Ground state of a quantum graph with one independent loop and ten Dirichlet ends

The wires are AB, AC, AD, BE, CG, DF, EH, FG, HI, IJ, IK, KL, KM, MN, BO, CO, DO, EO, FO, GO, HO, LO, LO, MO of length 1. On each, the Hamiltonian is −d²/dx². At an end marked O, ψ = 0. At the vertices A to N, ψ is continuous and its outgoing slopes add up to zero. Bound the lowest level λ₁.

Bounds are rounded outwards (lower ones down, upper ones up), and the tabulated energies are rounded up. Gaps come from the printed bounds.

The total length is 24, and cutting IJ or MN would isolate a part from O, so rearrangement onto an interval with one free end gives λ₁ ≥ π²/2304 ≥ 0.00428.

The torsion function w solves −w″ = 1. Its vertex values, named after the vertices, obey Σ(own − neighbour's)/ℓ = Σℓ/2, summed over a vertex's wires, of lengths ℓ:

6A − 2B − 2C − 2D = 3
−2A + 6B − 2E = 3
−2A + 6C − 2G = 3
−2A + 6D − 2F = 3
−2B + 6E − 2H = 3
−2D + 6F − 2G = 3
−2C − 2F + 6G = 3
−2E + 6H − 2I = 3
−2H + 6I − 2J − 2K = 3
−2I + 2J = 1
−2I + 6K − 2L − 2M = 3
−2K + 6L = 3
−2K + 6M − 2N = 3
−2M + 2N = 1

So (A, B, C, D, E, F, G, H, I, J, K, L, M, N) = (472, 385, 367, 367, 386, 332, 332, 476, 745, 844, 618, 305, 507, 606)/198.

wire | ℓ | w, with x from the first end | maximum | ∫w | ∫w²
AB | 1 | 236/99 + 2x/33 − x²/2 | 2.386 at x = 2/33 | 2.24747 | 5.069
AC | 1 | 236/99 − x/33 − x²/2 | 2.384 at A | 2.20202 | 4.874
AD | 1 | 236/99 − x/33 − x²/2 | 2.384 at A | 2.20202 | 4.874
BE | 1 | 35/18 + 50x/99 − x²/2 | 2.072 at x = 50/99 | 67/33 | 4.124
CG | 1 | 367/198 + 32x/99 − x²/2 | 1.906 at x = 32/99 | 61/33 | 3.421
DF | 1 | 367/198 + 32x/99 − x²/2 | 1.906 at x = 32/99 | 61/33 | 3.421
EH | 1 | 193/99 + 21x/22 − x²/2 | 2.405 at x = 21/22 | 2.26010 | 5.127
FG | 1 | 166/99 + x/2 − x²/2 | 1.802 at x = 1/2 | 1.76010 | 3.099
HI | 1 | 238/99 + 184x/99 − x²/2 | 3.763 at I | 19/6 | 10.183
IJ | 1 | 745/198 + x − x²/2 | 4.263 at J | 4.09596 | 16.799
IK | 1 | 745/198 − 14x/99 − x²/2 | 3.763 at I | 3.52525 | 12.463
KL | 1 | 103/33 − 107x/99 − x²/2 | 103/33 at K | 2.41414 | 6.038
KM | 1 | 103/33 − 2x/33 − x²/2 | 103/33 at K | 2.92424 | 8.579
MN | 1 | 169/66 + x − x²/2 | 101/33 at N | 2.89394 | 8.397
BO | 1 | 35/18 − 13x/9 − x²/2 | 35/18 at B | 19/18 | 1.431
CO | 1 | 367/198 − 134x/99 − x²/2 | 1.854 at C | 1.01010 | 1.308
DO | 1 | 367/198 − 134x/99 − x²/2 | 1.854 at D | 1.01010 | 1.308
EO | 1 | 193/99 − 287x/198 − x²/2 | 1.949 at E | 1.05808 | 1.438
FO | 1 | 166/99 − 233x/198 − x²/2 | 1.677 at F | 0.92172 | 1.085
GO | 1 | 166/99 − 233x/198 − x²/2 | 1.677 at G | 0.92172 | 1.085
HO | 1 | 238/99 − 377x/198 − x²/2 | 2.404 at H | 1.28535 | 2.135
LO | 1 | 305/198 − 103x/99 − x²/2 | 1.540 at L | 0.85354 | 0.928
LO | 1 | 305/198 − 103x/99 − x²/2 | 1.540 at L | 0.85354 | 0.928
MO | 1 | 169/66 − 68x/33 − x²/2 | 2.561 at M | 15/11 | 2.407

For a positive function, the least value of −w″/w is a lower bound (Barta), so λ₁ ≥ 1/max w ≥ 0.2345. As a trial state, w gives λ₁ ≤ ∫w/∫w² ≈ 45.753/110.52, at most 0.4140.

Grounding one more vertex (ψ = 0 there) gives a lowest level of at most λ₂. The new torsion function peaks at 4.165 for A, 4.054 for B, 4.227 for C, 4.227 for D, 175/47 for E, 4.246 for F, 4.246 for G, 27/10 for H, 2.286 for I, 2.604 for J, 7/3 for K, 3.757 for L, 3.490 for M and 3.895 for N. With I grounded it has A = 873/382, B = 330/191, C = 693/382, D = 693/382, E = 267/191, F = 633/382, G = 633/382, H = 369/382, J = 1/2, K = 18/13, L = 25/26, M = 22/13, N = 57/26 and peaks on AC and on AD, so Barta gives λ₂ ≥ 0.437.

The energy of w is 45.753/110.52 ≈ 0.41398, and its variance is 24/110.52 − 0.41398² ≈ 0.04578. Temple's bound is 0.41398 − 0.04578/(0.437 − 0.41398), which leaves nothing. Each further step solves −v″ = w and replaces w by v. The table gives its energy and variance, and Temple's bound both with λ₂ ≥ 0.437 and with λ₂ ≥ 0.587, which an exact count of levels proves.

step | upper | variance | lower, with 0.437 | with 0.587 | smaller gap/upper | time so far
1 | 0.4140 | 0.04578 | no bound | 0.1493 | 64% | <1 ms
2 | 0.37532 | 0.005154 | 0.2917 | 0.3509 | 6.5% | 3 ms
3 | 0.3617 | 0.00190 | 0.3364 | 0.3532 | 2.4% | 5 ms
4 | 0.35644 | 0.00070 | 0.3477 | 0.3534 | 0.85% | 8 ms

With the bound on λ₂ at 1.65 times the last energy, this converges slowly. On a wire of length ℓ, a solution of energy k² is fixed by its end values, which allows an exact count. The number of levels below k² is Σ⌊kℓ/π⌋ plus the number of negative Gaussian pivots of the vertex matrix with diagonal Σ cot kℓ and off-diagonals −1/sin kℓ.

Here every kℓ is below π, so only the pivots count.

k | pivots, A to N | count
0.5945 | 4.44, 3.72, 3.58, 3.37, 3.49, 3.48, 2.30, 3.51, 3.53, 0.576, 2.12, 2.93, 2.16, 0.00021 | 0
0.5946 | 4.44, 3.72, 3.58, 3.37, 3.49, 3.48, 2.30, 3.51, 3.53, 0.575, 2.11, 2.93, 2.15, −0.0016 | 1

The count alone gives 0.35343 ≤ λ₁ ≤ 0.35355.